A correlation in the three-state Potts antiferromagnet on the square lattice

The infinite square lattice has a site at each integer (x,y). Bonds join sites that differ by (1,0) or (0,1). Each site has one of the colours a, b, c, and δᵢⱼ is 1 for equal colours and 0 otherwise. The Boltzmann weight has a factor (3/5)^δᵢⱼ for each bond. Bound ⟨δᵢⱼ⟩ on sites (0,0) and (0,1), averaged over the lattice's symmetries, in any periodic Gibbs state.

Bounds are rounded outwards (lower ones down, upper ones up), and the gaps between them come from the printed numbers.

Averaging over lattice symmetries and permuting the colours keeps a state Gibbs. In a Gibbs state any finite set of free sites has Boltzmann probabilities given its boundary (the Dobrushin–Lanford–Ruelle equations), but the boundary's distribution is unknown. So any quantity's average lies between its least and greatest conditional mean, and terms that average to zero by symmetry may be added to it first. The tables give these conditional means, with one boundary state for each distinct row of means, and in each ⟨X⟩ is the wanted average.

Let site 0 = (0,0) be free, with the boundary 1 = (1,0), 2 = (−1,0), 3 = (0,1), 4 = (0,−1). Take X = (δ₀₁ + δ₀₂ + δ₀₃ + δ₀₄)/4.
boundary | odds a:b:c | X
aaaa | 81:625:625 | 81/1331
aaab | 27:75:125 | 39/227
aabb | 9:9:25 | 9/43
aabc | 3:5:5 | 4/13
X is least at aaaa, so ⟨X⟩ ≥ 81/1331. X is greatest at aabc, so ⟨X⟩ ≤ 4/13.

Let sites 0 = (0,0) and 1 = (0,1) be free, with the boundary 2 = (1,0), 3 = (−1,0), 4 = (0,−1), 5 = (1,1), 6 = (−1,1), 7 = (0,2). Take X = δ₀₁, Y = (δ₂₅ + δ₃₆)/2 and V = (δ₀₂ + δ₀₃ + δ₀₄ + δ₁₅ + δ₁₆ + δ₁₇ + δ₂₅ + δ₃₆)/8. By symmetry ⟨X⟩ = ⟨Y⟩ and ⟨X⟩ = ⟨V⟩.
boundary | X | Y | V | X − (1/20)(X − Y) + (3/16)(X − V) | X + (3/28)(X − Y) − (3/7)(X − V)
aaaaaa | 0.300 | 1 | 0.334 | 0.329 | 0.240
aaaaab | 0.274 | 1 | 0.379 | 0.291 | 0.241
aaaaba | 0.274 | 1/2 | 0.254 | 0.289 | 0.241
aaaabb | 57/239 | 1/2 | 0.248 | 0.250 | 0.215
aaaabc | 3/13 | 1/2 | 0.287 | 0.234 | 0.226
aaabba | 57/239 | 0 | 0.123 | 0.248 | 0.215
aaabbb | 0.1981 | 0 | 0.0678 | 0.213 | 0.163
aaabbc | 45/247 | 0 | 0.110 | 0.187 | 0.171
aaabca | 3/13 | 0 | 0.162 | 0.232 | 0.226
aabaab | 19/69 | 1 | 0.4302 | 0.283 | 0.2641
aabaac | 0.241 | 1 | 0.419 | 0.246 | 0.236
aababa | 19/69 | 1/2 | 0.3052 | 0.281 | 0.2641
aababb | 179/681 | 1/2 | 0.303 | 0.267 | 0.255
aababc | 3/13 | 1/2 | 131/392 | 0.225 | 0.246
aabaca | 0.241 | 1/2 | 0.294 | 0.244 | 0.236
aabacc | 9/43 | 1/2 | 0.288 | 0.209 | 0.212
aabbba | 179/681 | 0 | 0.178 | 0.266 | 0.255
aabbbc | 9/43 | 0 | 0.163 | 0.208 | 0.212
aabbca | 3/13 | 0 | 41/196 | 0.223 | 0.246
aabbcc | 0.19005 | 0 | 0.15802 | 0.18655 | 0.197
abaabb | 179/681 | 1 | 0.428 | 0.269 | 0.255
abaabc | 3/13 | 1 | 45/98 | 0.226 | 0.246
ababaa | 19/69 | 0 | 0.1802 | 0.279 | 0.2641
abacaa | 0.241 | 0 | 0.169 | 0.242 | 0.236
abacbc | 0.190 | 1/2 | 0.283 | 0.188 | 0.197
abcabc | 3/13 | 1 | 1/2 | 0.219 | 0.264
abcacb | 3/13 | 1/2 | 3/8 | 0.217 | 0.264
abcbac | 3/13 | 0 | 1/4 | 0.216 | 0.264
X − (1/20)(X − Y) + (3/16)(X − V) is least at aabbcc, so ⟨X⟩ ≥ 0.1865. X + (3/28)(X − Y) − (3/7)(X − V) is greatest at aabaab, aababa and ababaa, so ⟨X⟩ ≤ 0.2641.

Using every such identity gives a linear program for the boundary states' probabilities. Each row below adds one set of free sites, which replaces any that it contains. Gaps are relative to |⟨δᵢⱼ⟩ − 1/3|, the distance from random states, which is 0.110 at the last row's midpoint.
region added | unknowns | ⟨δᵢⱼ⟩ ≥ | ⟨δᵢⱼ⟩ ≤ | gap | time
each single site | 6 | 0.060 | 0.308 | 225% | <0.01 s
(0,0), (0,1) | 44 | 0.191 | 0.263 | 65% | 0.02 s
(0,0), (1,0), (0,1) | 196 | 0.212 | 0.242 | 27% | 0.2 s
(0,0), (0,1), (0,2) | 510 | 0.212 | 0.235 | 21% | 0.8 s
(0,0), (1,0), (0,1), (1,1) | 486 | 0.212 | 0.235 | 21% | 0.8 s
(1,−1), (0,0), (1,0), (2,0), (1,1) | 344 | 0.212 | 0.234 | 20% | 2 s

In row 3, the range is [0.186, 0.277] from one region and its own symmetries alone, the same with identities between single sites and [0.209, 0.243] with those between pairs. With the weight (3/5)^(δᵢⱼ) changed to w^(δᵢⱼ), row 3 gives [0.044, 0.150] at w = 1/4, [0.111, 0.188] at w = 2/5, [0.268, 0.278] at w = 3/4 and [0.292, 0.297] at w = 5/6.